Weighted Anderson clusters for a spin-½ Heisenberg strip with three sites, one heptagon and one octagon per cell

Each cell n ∈ ℤ has spins aₙ, bₙ and cₙ of length ½ (ħ = 1), and

H = Σₙ [aₙ·bₙ + aₙ·bₙ₊₁ + bₙ·cₙ + cₙ·aₙ₊₂].

Bound the ground-state energy per cell, e, by sharing each coupling among its copies in a finite cluster, equally and then optimally.

Gaps come from the printed, rounded bounds.

If the translates of K add up to H, then e is at least K's lowest level. All bounds are verified and rounded outwards. On the consecutive sites c₁, a₂, b₂, c₂, a₃, b₃ (written c₁…b₃), equal shares give

K = (1/2) (a₂·b₂ + a₃·b₃) + a₂·b₃ + b₂·c₂ + c₁·a₃.

The sectors of K begin at −2.3033 for total spin 0 (5 multiplets), −1.532 for 1 (9), −0.411 for 2 (5) and 1 for 3 (1). The lowest is a root of 16λ⁴ + 40λ³ − 18λ − 3. So e ≥ −2.304.

On c₁…c₃, equal shares give

K = (1/2) (a₂·b₂ + a₃·b₃ + b₂·c₂ + b₃·c₃) + a₂·b₃ + c₁·a₃.

The sectors of K begin at −2.008 for total spin ½ (14 multiplets), −1.479 for 3/2 (14), −0.521 for 5/2 (6) and 1 for 7/2 (1). So e ≥ −2.008.

The lowest multiplet has ⟨a₂·b₂⟩ = −0.21 and ⟨a₃·b₃⟩ = −0.11; ⟨b₂·c₂⟩ = −0.69 and ⟨b₃·c₃⟩ = −0.30. To first order, moving part of a positive coupling to a copy with a higher mean raises the level. Optimizing and rounding gives

K = a₃·b₃ + a₂·b₃ + b₃·c₃ + c₁·a₃.

The sectors of K begin at −1.855 for total spin ½, −1.855 for 3/2, −1.085 for 5/2 and 1 for 7/2. The lowest is a root of 2λ³ + 4λ² − 1. So e ≥ −1.855. These shares leave b₂ and c₂ out altogether.

Matrix-product states of bond dimension χ give e ≤ −1.148 (χ = 2), −1.301 (χ = 4), −1.382 (χ = 8), −1.439 (χ = 16), −1.457 (χ = 32) and −1.461 (χ = 48). For 11 of the 23 clusters tried, picked by their results, the table has the lower bound with equal shares, that level's total spin, and the bound with optimized shares. A gap is the distance to −1.461 as a fraction of |e| ≈ 1.461.

cluster | spins | states | equal shares | total spin | gap | optimized | gap | time
c₁…b₃ | 6 | 64 | −2.304 | 0 | 58% | −2.304 | 58% | 0.01 s
c₁…c₃ | 7 | 128 | −2.008 | ½ | 37% | −1.855 | 27% | 0.04 s
a₁…b₃ | 8 | 256 | −1.898 | 0 | 30% | −1.737 | 19% | 0.05 s
c₁…b₄ | 9 | 512 | −1.722 | ½ | 18% | −1.651 | 13% | 0.07 s
a₁…a₄ | 10 | 1024 | −1.768 | 0 | 21% | −1.702 | 16% | 0.1 s
b₁…b₄ | 10 | 1024 | −1.742 | 0 | 19% | −1.628 | 11% | 0.1 s
c₁…c₄ | 10 | 1024 | −1.747 | 0 | 20% | −1.630 | 12% | 0.1 s
b₁…c₄ | 11 | 2048 | −1.691 | ½ | 16% | −1.578 | 8.0% | 0.2 s
a₁…c₄ | 12 | 4096 | −1.716 | 0 | 17% | −1.570 | 7.5% | 0.4 s
c₁…c₅ | 13 | 8192 | −1.663 | ½ | 14% | −1.569 | 7.4% | 0.5 s
b₁…c₅ | 14 | 16384 | −1.637 | 0 | 12% | −1.548 | 6.0% | 1 s

So −1.548 ≤ e ≤ −1.461. The lower bound comes from the row b₁…c₅, whose shares are listed below. Optimized, b₁…b₄ already beats the −1.637 of 14 spins with equal shares. The cluster a₁…a₄, which cuts a₀·b₁, c₋₁·a₁, c₀·a₂ on the left and a₄·b₄, a₃·b₄, a₄·b₅, c₃·a₅ on the right, leaves an optimized gap of 0.241, which is 1.4 times the 0.167 of b₁…b₄, which cuts a₁·b₁, a₀·b₁, a₁·b₂, c₀·a₂ on the left and a₄·b₅, b₄·c₄, c₃·a₅ on the right. On b₁…c₄ optimizing gains 0.113. With the rest kept equal, reweighting aₙ·bₙ alone recovers 54% of the unrounded gain; aₙ·bₙ₊₁ alone, under 0.1%; bₙ·cₙ alone, 36%; cₙ·aₙ₊₂ alone, 20% (separate gains need not add up).

On b₁…c₅, the rounded shares below, listed from left to right, prove e ≥ −1.548. At the optimum, some state of the lowest level gives all copies of a term one mean. The means are uncertified.

term | copies' means at equal shares | new shares | common mean at the optimum | trial state
aₙ·bₙ | −0.51, −0.34, −0.11, −0.24 | 0.06, 0.36, 0.41, 0.17 | −0.265 | −0.277
aₙ·bₙ₊₁ | −0.44, −0.33, −0.34 | 0.13, 0.48, 0.39 | −0.380 | −0.322
bₙ·cₙ | −0.54, −0.24, −0.20, −0.60, −0.53 | 0.17, 0.21, 0.25, 0.2, 0.17 | −0.447 | −0.431
cₙ·aₙ₊₂ | −0.41, −0.57, −0.65 | 0.42, 0.43, 0.15 | −0.455 | −0.430

Periodic rings have the uncertified energies per cell −1.1873 for 3 cells (above [−1.548, −1.461]), −1.4641 for 4 (inside) and −1.4687 for 5 (inside).

With coupling J on cₙ·aₙ₊₂, the cluster c₁…c₃ has these rounded best shares. The upper bounds use χ ≤ 16.

J | equal-share bound | shares of aₙ·bₙ | bₙ·cₙ | e ≥ | e ≤
0.25 | −1.472 | 0, 1 | 0, 1 | −1.374 | −1.194
0.5 | −1.646 | 0, 1 | 0, 1 | −1.523 | −1.256
1.5 | −2.377 | 0, 1 | 0, 1 | −2.207 | −1.671
2 | −2.748 | 0, 1 | 0, 1 | −2.567 | −1.941